A sum of squares for a p-wave superconductor on a square

The c are fermion operators, and n = c†c. The number of particles is free. Enclose the lowest eigenvalue E₀ of
  H = (c₂c₁ + c₄c₁ + c₃c₂ + c₄c₃ − 3c†₁c₂ − 3c†₁c₄ − 3c†₂c₃ − 3c†₃c₄ + h.c.)

Bounds are rounded outwards (lower ones down, upper ones up). Unless stated otherwise, percentages come from the rounded numbers as printed.

The aim is to write the energy as a constant plus squares A†A, whose means cannot be negative. H is unchanged by complex conjugation. Average the ground state over the group that this generates, and write ≃ between operators that then have equal means. Then H ≃ 2c₂c₁ + 2c₄c₁ + 2c₃c₂ + 2c₄c₃ − 6c†₁c₂ − 6c†₁c₄ − 6c†₂c₃ − 6c†₃c₄. Take
  A₁ = c₁ + 3c₃ − 3c₄ + c†₁ + 3c†₃ + 3c†₄
    A₁†A₁ = 19 + (6c₄c₁ + 18c₄c₃ − 6c†₁c₄ − 18c†₃c₄ + h.c.) ≃ 19 + 12c₄c₁ + 36c₄c₃ − 12c†₁c₄ − 36c†₃c₄
  A₂ = 3c₁ − 4c₂ + 3c₃ − 2c₄ + c†₁ − c†₃
    A₂†A₂ = 2 + 8n₁ + 16n₂ + 8n₃ + 4n₄ + (4c₂c₁ − 6c₃c₁ + 2c₄c₁ + 4c₃c₂ − 2c₄c₃ − 12c†₁c₂ + 10c†₁c₃ − 6c†₁c₄ − 12c†₂c₃ + 8c†₂c₄ − 6c†₃c₄ + h.c.) ≃ 2 + 8n₁ + 16n₂ + 8n₃ + 4n₄ + 8c₂c₁ − 12c₃c₁ + 4c₄c₁ + 8c₃c₂ − 4c₄c₃ − 24c†₁c₂ + 20c†₁c₃ − 12c†₁c₄ − 24c†₂c₃ + 16c†₂c₄ − 12c†₃c₄
  A₃ = c₁ − c₃ + 3c†₁ + 4c†₂ + 3c†₃ + 2c†₄
    A₃†A₃ = 38 − 8n₁ − 16n₂ − 8n₃ − 4n₄ + (4c₂c₁ + 6c₃c₁ + 2c₄c₁ + 4c₃c₂ − 2c₄c₃ − 12c†₁c₂ − 10c†₁c₃ − 6c†₁c₄ − 12c†₂c₃ − 8c†₂c₄ − 6c†₃c₄ + h.c.) ≃ 38 − 8n₁ − 16n₂ − 8n₃ − 4n₄ + 8c₂c₁ + 12c₃c₁ + 4c₄c₁ + 8c₃c₂ − 4c₄c₃ − 24c†₁c₂ − 20c†₁c₃ − 12c†₁c₄ − 24c†₂c₃ − 16c†₂c₄ − 12c†₃c₄
Let W = 2A₁†A₁ + 3A₂†A₂ + 3A₃†A₃, and compare it with the energy term by term:
operator | coefficient in W | in 24H
c†₁c₂ | 3·(−24) + 3·(−24) = −144 | −144
c†₁c₄ | 2·(−12) + 3·(−12) + 3·(−12) = −96 | −144
c†₂c₃ | 3·(−24) + 3·(−24) = −144 | −144
c†₃c₄ | 2·(−36) + 3·(−12) + 3·(−12) = −144 | −144
c₂c₁ | 3·8 + 3·8 = 48 | 48
c₄c₁ | 2·12 + 3·4 + 3·4 = 48 | 48
c₃c₂ | 3·8 + 3·8 = 48 | 48
c₄c₃ | 2·36 + 3·(−4) + 3·(−4) = 48 | 48
n₁ | 3·8 + 3·(−8) = 0 | 0
c†₁c₃ | 3·20 + 3·(−20) = 0 | 0
c₃c₁ | 3·(−12) + 3·12 = 0 | 0
n₂ | 3·16 + 3·(−16) = 0 | 0
c†₂c₄ | 3·16 + 3·(−16) = 0 | 0
n₃ | 3·8 + 3·(−8) = 0 | 0
n₄ | 3·4 + 3·(−4) = 0 | 0
1 | 2·19 + 3·2 + 3·38 = 158 | 0
So 24H ≃ W − 158 − 48c†₁c₄. As ⟨W⟩ ≥ 0 and products of n's have means in [0, 1] and the other terms in [−½, ½], E₀ ≥ (−158 − 24)/24 = −91/12 ≥ −7.5834.

For an upper bound, take the state (unnormalized; a ket lists its sites' occupations, and its own creation operators stand in the order of those sites):
  4|1000⟩ + 3|0100⟩ + 3|0010⟩ + 4|0001⟩ − 4|1110⟩ − 3|1101⟩ − 3|1011⟩ − 4|0111⟩ on sites 1, 2, 3 and 4, with ⟨c†₁c₂⟩ = ⟨c†₃c₄⟩ = 6/25, ⟨c†₁c₄⟩ = 8/25, ⟨c†₂c₃⟩ = ⟨c₄c₁⟩ = 9/50, ⟨c₂c₁⟩ = ⟨c₄c₃⟩ = −6/25, ⟨c₃c₂⟩ = −8/25
This gives −12·(6/25) − 6·(8/25) − 6·(9/50) = −147/25 from the hopping and 4·(−6/25) + 2·(9/50) + 2·(−8/25) = −31/25 from the pairing. So ⟨H⟩ = −7.12.

Hence −7.5834 ≤ E₀ ≤ −7.12, a gap of 6.5% of the energy that the trial state gains by hopping and pairing (7.12). Numerically (uncertified) E₀ ≈ −7.1231, so the lower bound has over 99% of the slack. Of the unrounded lower bound's slack in the ground state, in shares rounded to add up, the squares in turn hold 2%, 8%, 8%, and the leftover terms 82%.